Weighted clusters for the mixed-spin (1/2, 1) Heisenberg model on a modulated square-octagon lattice, J = (1, 0.6, 0.8)

Spins 1/2 (A sites) and 1 (B sites) sit on an infinite square-octagon lattice with a periodic pattern of couplings. Its 2D cell has eight sites (A1 to A4, B1 to B4), and B2(0,1) is B2 shifted by (0,1) cells. Each cell's twelve bonds form three symmetry classes:
class 1, J₁ = 1: A1–A2, A1–A4, A2–A3, A3–A4 (making squares)
class 2, J₂ = 0.6: B1–B2, B1–B3, B2–B4, B3–B4 (making squares)
class 3, J₃ = 0.8: A1–B1, A2–B2(0,1), A3–B4(1,1), A4–B3(1,0) (making dimers)
H = Σ J Sᵢ·Sⱼ counts each bond once, with ħ = 1. Bound the ground-state energy per site, e.

Bounds are rounded outwards (lower ones down, upper ones up). Unless stated otherwise, gaps and percentages come from the printed numbers.

Let c₁, c₂, c₃ be the means of ⟨S·S⟩ over each class. Then e = 0.5 c₁ + 0.3 c₂ + 0.4 c₃. Adding angular momenta shows 2c₁ + c₃ ≥ −3/2 on a three-arm star (A1, A2, A4, B1) and 2c₂ + c₃ ≥ −7/2 on a three-arm star (B1, A1, B2, B3). Multiplying by 0.25 and 0.15 and summing gives e ≥ −0.9000.

Any state bounds e from above. These repeat a unit along the given cell vectors, perhaps with commuting or disjoint gates on top, so that interval arithmetic can evaluate them on the infinite lattice.
optimized unit | repeated by | e ≤
eight unentangled spins | (1,0) (0,1) | −0.625 + 10⁻⁶
eight spins with 12 commuting gates exp(−iθSᶻSᶻ), one a bond, in local axes | (1,0) (0,1) | −0.7777
one 8-site cluster | (1,0) (0,1) | −0.7675
two 8-site clusters joined by four 3-site and two 2-site gates | (1,0) (0,2) | −0.8107

For Anderson's cluster bound, spread one cell's total couplings, 4 for c₁, 2.4 for c₂ and 3.2 for c₃, over the matching terms in a cluster, to make an operator W. Averaged over its symmetry copies, ⟨W⟩ = 8e in the ground state, so e ≥ λ/8 for its lowest eigenvalue λ. The weights can be tuned, and other terms added with weights that cancel over equivalent places, since neither changes that average. These are five of 37 clusters tried with tuned weights, each the best trade-off of bound and simplicity in its size range, except III, picked as a weaker contrast:
I, A1 with its three neighbours and three further sites: A1, B1, A2, A4, A3, B2, B3
II, A1 with its three neighbours and four further sites: A1, B1, A2, A4, B2, B3, B2(0,1), B3(1,0)
III, an octagon: A1, A2, B2(0,1), B4(0,1), A3(−1,0), A4(−1,0), B3, B1
IV, A1 with its three neighbours and six further sites: A1, B1, A2, A4, A3, B2, B3, B4, B2(0,1), B3(1,0)
V, A1 with its three neighbours and eight further sites: A1, B1, A2, A4, A3, B2, B3, B4, B2(0,1), B3(1,0), A2(0,−1), A4(−1,0)

The table has certified lower bounds on e, with the number of free weights in brackets. The gap is from a row's best bound to the best trial state's energy, relative to that energy's magnitude, 0.8107.
cluster | sites | bonds by class | equal weights | tuned weights | added pair terms | added four-site terms | gap | seconds
I | 7 | 4+2+1 | −0.9145 | −0.8862 (1) | −0.8787 (2) | none free | 8.4% | 0.1
II | 8 | 2+2+3 | −0.9092 | −0.8743 (1) | −0.8694 (2) | none free | 7.2% | 0.1
III | 8 | 2+2+4 | −1.0379 | none free | none free | none free | 28% | <0.1
IV | 10 | 4+4+3 | −0.8895 | −0.8602 (3) | −0.8507 (10) | −0.8500 (31) | 4.8% | 3
V | 12 | 4+4+5 | −0.8703 | −0.8523 (4) | −0.8447 (15) | not run | 4.2% | 15
On V, tuned weights close 30% of the gap from −0.8703 and added pair terms 13%. The 7 sites of I beat the 8 of III by 0.1592.

Number the sites of V from 1 to 12. Each row's terms share its weight evenly.
for | terms | equal weight | mean in a ground state of that W | tuned weight
c₁ | 1–3, 1–4 | 2 | −0.336 | 3.2
c₁ | 3–5, 4–5 | 2 | −0.410 | 0.8
c₂ | 2–6, 2–7 | 1.2 | −1.264 | 1.8
c₂ | 6–8, 7–8 | 1.2 | −1.366 | 0.6
c₃ | 1–2 | 0.64 | −0.646 | 1.8
c₃ | 3–9, 4–10 | 1.28 | −0.697 | 0.8
c₃ | 6–11, 7–12 | 1.28 | −0.786 | 0.6
Equal weights let c₃ be −0.786 on 6–11 but −0.646 on the equivalent 1–2. Tuning gives these two terms the weights 0.30 and 1.8, and both means become −0.678 in a mixture of the tuned W's lowest states. For total Sᶻ = 0, 1, 2, 3, 4, W's lowest levels are −6.8186, −6.8186, −6.7306, −6.5439, −6.0268, and no other sector goes below the least of them. With these rounded weights, interval Cholesky factorization proves W ≥ −6.8187, so e ≥ −0.8524. The table's −0.8523 comes from a separate certificate, with the weights tuned to seven decimals.

That optimum still tells apart operators that the lattice makes equivalent. Added terms equalize the sets (a), (b) and (c) in turn, each the best of up to four tried, using five of the eleven further free weights.
set | added terms | mean just before its turn | weight
(a) | S·S on 1–6, 1–7 | 0.410 | −0.43
(a) | S·S on 2–11, 2–12 | 0.432 | −0.17
(a) | S·S on 8–11, 8–12 | 0.479 | 0.6
(b) | S·S on 1–9, 1–10 | 0.377 | −0.39
(b) | S·S on 2–3, 2–4 | 0.391 | 0.11
(b) | S·S on 5–9, 5–10 | 0.473 | 0.28
(c) | S·S on 3–7, 4–6 | −0.392 | 0.07
(c) | S·S on 9–12, 10–11 | −0.559 | −0.07
The seven earlier weights are now 3.17, 0.83, 1.74, 0.66, 1.7, 0.77, 0.73. With this rounding, W ≥ −6.7591, so e ≥ −0.8449, a gain of 0.0075. With unrounded weights, the three steps bring 54.1%, 40.4% and 5.5% of the gain. The table's −0.8447 comes from a separate certificate, with all 15 free weights tuned to seven decimals.

The best lower bound is the table's entry for V with added pair terms, whose certificate isn't printed. So −0.8447 ≤ e ≤ −0.8107, which is 0.1857 to 0.2197 below the unentangled state's −0.625. Quantum Monte Carlo on 800 sites at temperature 1/20 gives an uncertified −0.8189 ± 0.0002, 76% of the way from the lower bound to the upper.
uncertified mean | optimum of cluster V | best trial state | difference × coefficient in e
c₁ | −0.3545 | −0.3412 | 0.0067
c₂ | −1.3344 | −1.2949 | 0.0119
c₃ | −0.6678 | −0.6292 | 0.0154
The last column adds up to 0.0340, which is cluster V's gap.

Retuning cluster IV, without added terms, at other values of J₃ gives these bounds, beside its uncertified means:
J₃ | e ≥ | c₁ | c₂ | c₃
0.2 | −0.7099 | −0.48 | −1.49 | −0.21
0.4 | −0.7420 | −0.44 | −1.45 | −0.43
0.6 | −0.7944 | −0.38 | −1.41 | −0.60
1 | −0.9347 | −0.30 | −1.32 | −0.78
1.2 | −1.0153 | −0.26 | −1.28 | −0.83
1.6 | −1.1884 | −0.21 | −1.22 | −0.89
Used as a trial state at another J₃, the original ground state has energy e + (0.5 c₃)(J₃ − 0.8), which can't be below that row's bound. Since e ≤ −0.8107, J₃ = 1.6 gives c₃ ≥ (−1.1884 + 0.8107)/0.4 ≥ −0.945 and J₃ = 0.4 gives c₃ ≤ (−0.7420 + 0.8107)/(−0.2) ≤ −0.343.